Five strictly correlated electrons in a row of two model atoms

On a continuous line, the density ρ is a sum of normalized peaks, with weights 3.5 for exp(−|x|) and 1.5 for exp(−3|x − 5|). Pairs at distance d repel with w = 1/(d + 1). V is the least mean repulsion of any plan, a joint distribution of the five positions with density ρ.

Bounds on the repulsion are rounded outwards (lower ones down, upper ones up), but the terms of a sum to the nearest. Gaps come from the printed numbers.

Let N(x) be the mean number to the left of x. For falling, convex w, Seidl's plan is optimal (Colombo, De Pascale and Di Marino): draw t uniformly from (0, 1), and put the electrons where N(x) = t, t + 1, t + 2, t + 3 and t + 4. It keeps the count in every interval as steady as whole numbers allow. Here the electrons' territories meet at x = −0.56, 0.15, 1.25 and 4.87.

To bound its energy, cut t into K equal slices. Since w is convex, a pair's mean repulsion in a slice is at least w at its mean distance (Jensen), and at most the chord of w there, drawn across all distances that the positions' ranges allow (w at the least, if they are unbounded). For K = 5, with the chords from unrounded positions:
t | ranges of the positions | mean positions | repulsion ≥ | ≤
0 to 0.2 | −∞ to −2.17, −0.56 to −0.38, 0.15 to 0.30, 1.25 to 1.76, 4.87 to 4.98 | −3.169, −0.466, 0.224, 1.486, 4.931 | 0.2701 + 0.2276 + 0.1768 + 0.1099 + 0.5917 + 0.3388 + 0.1563 + 0.4421 + 0.1752 + 0.2250 ≥ 2.713 | 2.985
0.2 to 0.4 | −2.17 to −1.48, −0.38 to −0.22, 0.30 to 0.46, 1.76 to 2.85, 4.98 to 5.08 | −1.78, −0.30, 0.38, 2.21, 5.03 | 0.4032 + 0.3165 + 0.2004 + 0.1280 + 0.5952 + 0.2849 + 0.1580 + 0.3534 + 0.1770 + 0.2618 ≥ 2.878 | 2.940
0.4 to 0.6 | −1.48 to −1.07, −0.22 to −0.09, 0.46 to 0.66, 2.85 to 4.39, 5.08 to 5.22 | −1.260, −0.155, 0.561, 3.819, 5.144 | 0.4751 + 0.3545 + 0.1645 + 0.1351 + 0.5828 + 0.2010 + 0.1588 + 0.2349 + 0.1791 + 0.4301 ≥ 2.915 | 3.006
0.6 to 0.8 | −1.07 to −0.78, −0.09 to 0.03, 0.66 to 0.92, 4.39 to 4.71, 5.22 to 5.45 | −0.92, −0.03, 0.79, 4.58, 5.32 | 0.5291 + 0.3690 + 0.1538 + 0.1381 + 0.5495 + 0.1783 + 0.1575 + 0.2088 + 0.1808 + 0.5747 ≥ 3.039 | 3.072
0.8 to 1 | −0.78 to −0.56, 0.03 to 0.15, 0.92 to 1.25, 4.71 to 4.87, 5.45 to ∞ | −0.667, 0.090, 1.075, 4.799, 5.812 | 0.5692 + 0.3647 + 0.1547 + 0.1337 + 0.5038 + 0.1752 + 0.1488 + 0.2117 + 0.1743 + 0.4968 ≥ 2.932 | 3.123

Averaging over the slices, with the last upper bound standing for V in gap/V:
K | V ≥ | V ≤ | gap/V | time
1 | 2.76 | 5.02 | 78% | 0.02 s
2 | 2.86 | 3.46 | 21% | 0.01 s
5 | 2.8954 | 3.0252 | 4.5% | 0.03 s
20 | 2.9081 | 2.9236 | 0.53% | 0.1 s
100 | 2.90969 | 2.91151 | 0.063% | 0.5 s
500 | 2.909879 | 2.910160 | 0.0097% | 2 s

The dual certificate is the Kantorovich potential u, whose slope at x is the leftward force from the other electrons when one is at x. With u(−∞) = 0, uncertified and from unrounded positions:
x | ρ | N(x) | the others | u′ | u
−5 | 0.012 | 0.012 | −0.5, 0.2, 1.3, 4.9 | 0.09 | 0.58
−4 | 0.032 | 0.032 | −0.5, 0.2, 1.3, 4.9 | 0.12 | 0.68
−3 | 0.087 | 0.087 | −0.5, 0.2, 1.4, 4.9 | 0.18 | 0.83
−2 | 0.24 | 0.237 | −0.3, 0.3, 1.9, 5.0 | 0.29 | 1.06
−1 | 0.64 | 0.644 | −0.1, 0.7, 4.5, 5.3 | 0.44 | 1.42
0 | 1.7 | 1.750 | −0.8, 0.8, 4.7, 5.4 | 0.06 | 1.79
1 | 0.64 | 2.856 | −0.7, 0.1, 4.8, 5.6 | −0.33 | 1.52
2 | 0.24 | 3.263 | −1.9, −0.3, 0.3, 5.0 | −0.21 | 1.24
3 | 0.093 | 3.415 | −1.4, −0.2, 0.5, 5.1 | −0.07 | 1.10
4 | 0.14 | 3.505 | −1.2, −0.2, 0.6, 5.1 | 0.10 | 1.11
5 | 2.3 | 4.238 | −2.0, −0.3, 0.3, 1.9 | −0.13 | 1.26
6 | 0.12 | 4.958 | −0.6, 0.1, 1.2, 4.8 | −0.28 | 0.92

Moving the peaks, with their shapes fixed (K = 200):
centres | V ≥ | V ≤
0, 2.5 | 3.59004 | 3.59097
0, 3.75 | 3.16552 | 3.16649
0, 7.5 | 2.63420 | 2.63485
0, 10 | 2.49136 | 2.49206